The order of 2 forms of GaHS, by two-sided energy bounds

A. HSGa lies in the yz plane, with z pointing from S to Ga and H on the +y side. It has S–H = 1.36 Å, S–Ga = 2.33 Å and ∠HSGa = 90°. Its state is the lowest ¹A′ in Cs, from 15a′² 16a′² 17a′² 6a″² 18a′².
B. HGaS is linear, in the order H–Ga–S along z. It has Ga–H = 1.54 Å and Ga–S = 2.02 Å. Its state is the lowest ¹A₁ in C₂v, from 10σ² 11σ² 12σ² 5π⁴.

At each geometry Ĥ is the Coulomb Hamiltonian of 10 electrons (38 more are frozen) in 9 orbitals: the highest occupied orbitals of restricted Hartree–Fock in cc-pVTZ, and the virtual combinations that complete the STO-3G space by largest overlap. Its rounded integrals define a finite-basis problem, not the continuum one. Bound the energy differences, in mEh, from k Lanczos steps on each Hartree–Fock (HF) determinant. Bounds are rounded outwards. Widths are taken from the printed bounds; other table entries, intermediate steps and diagnostics use unrounded values.

As exceptions, Ritz differences, bounds on differences and percentages based on them come from bounds that are already rounded. The percentage after “at least” is rounded down.

Count each spectrum from its own HF energy (−2321.456 Eh for A), so that the first Lanczos element is a₁ = 0. Later diagonal elements are a_k, and off-diagonal ones b_k. β is the second level rounded down, proved by an untimed Cholesky factorization of the whole matrix with its lowest state lifted. Percentages are the largest uncertified weights of excitations.
form | HF energy | states | second level | β | largest part of b₁² | b₁ | a₂ | b₂
A | 0 | 2744 | 88% 18a′ → 19a′ | 145 | 15% 16a′² → 21a′² | 233.89 | 1192.33 | 553.70
B | 21.37256 | 1436 | 90% 5π → 6π | 152 | 18% 12σ 5π → 6π 13σ | 247.75 | 1222.18 | 599.76

The lowest Ritz value U is an upper bound, and Temple's U − σ²/(β − U) a lower one. Lehmann's, the best from the same moments, is the lowest level after adding the diagonal element that makes β an eigenvalue. Take k = 2. For A, U = 1192.33/2 − √(1192.33²/4 + 233.89²) ≈ −44.24, with the residual σ = 553.70×44.24/√(233.89² + 44.24²) = 102.91, so Temple gives −44.24 − 102.91²/189.24 ≈ −101. Lehmann's extra element is 145 + 553.70²/(1192.33 − 145 + 233.89²/145) = 360.2, which gives −90.8. For B, U = 1222.18/2 − √(1222.18²/4 + 247.75²) ≈ −48.31, with the residual σ = 599.76×48.31/√(247.75² + 48.31²) = 114.79, so Temple gives −48.31 − 114.79²/200.31 ≈ −114.1. Lehmann's extra element is 152 + 599.76²/(1222.18 − 152 + 247.75²/152) = 396.0, which gives −102.0.

To enclose the difference between B and A (uncertified, 15.78), start from that of the HF energies, add a bound on the first one's correlation energy, and subtract the opposite bound on the second's. The correlation energies shown use Lehmann's bound:
k | ms | correlation, A | correlation, B | Ritz difference (no bound) | Temple | Lehmann | width/difference
1 | 6 | [−377.3, 0] | [−403.9, 0] | 21.4 | [−382.6, 398.7] | [−382.6, 398.7] | 50
2 | 11 | [−90.8, −44.2] | [−102.0, −48.3] | 17.3 | [−48.6, 73.3] | [−36.5, 63.9] | 6.4
3 | 15 | [−63.5, −51.3] | [−70.9, −55.7] | 16.97 | [−5.9, 34.7] | [1.7, 29.2] | 1.7
4 | 18 | [−57.5, −53.1] | [−63.8, −57.8] | 16.67 | [5.7, 24.2] | [10.6, 21.1] | 0.67
6 | 24 | [−54.68, −54.00] | [−60.7, −59.1] | 16.27 | [11.87, 17.53] | [14.67, 16.96] | 0.15
8 | 30 | [−54.31, −54.13] | [−60.05, −59.60] | 15.90 | [14.52, 16.34] | [15.45, 16.09] | 0.041
10 | 37 | [−54.232, −54.188] | [−59.87, −59.74] | 15.82 | [15.440, 15.941] | [15.690, 15.865] | 0.011
12 | 43 | [−54.216, −54.203] | [−59.819, −59.789] | 15.79 | [15.691, 15.827] | [15.756, 15.800] | 0.0028

Against the uncertified −54.21 and −59.80, the printed upper bounds at k = 4 are off by 1.11 and 2, which cancel to 0.89 in their difference. In the enclosure they add, along with Lehmann's 3.29 and 4, to 10.4 before its own rounding. The first row to prove that B lies above A is k = 3. Correlation within this space lowers the difference by at least 26%.

form | largest weights (uncertified) | correlation, k = 12 | above A | kJ/mol | CCSD(T), kJ/mol
A | 94% RHF | [−54.216, −54.203] | 0 | 0 | 0
B | 93% RHF and 1.9% 5π² → 6π² | [−59.819, −59.789] | [15.756, 15.800] | [41.36, 41.49] | 49.9

No other symmetry of the same spin in this space falls below these bounds. The last column, uncertified, correlates the valence electrons in all of cc-pVTZ. It puts B 20% above the middle of its interval, an effect of the small space that the bounds do not cover.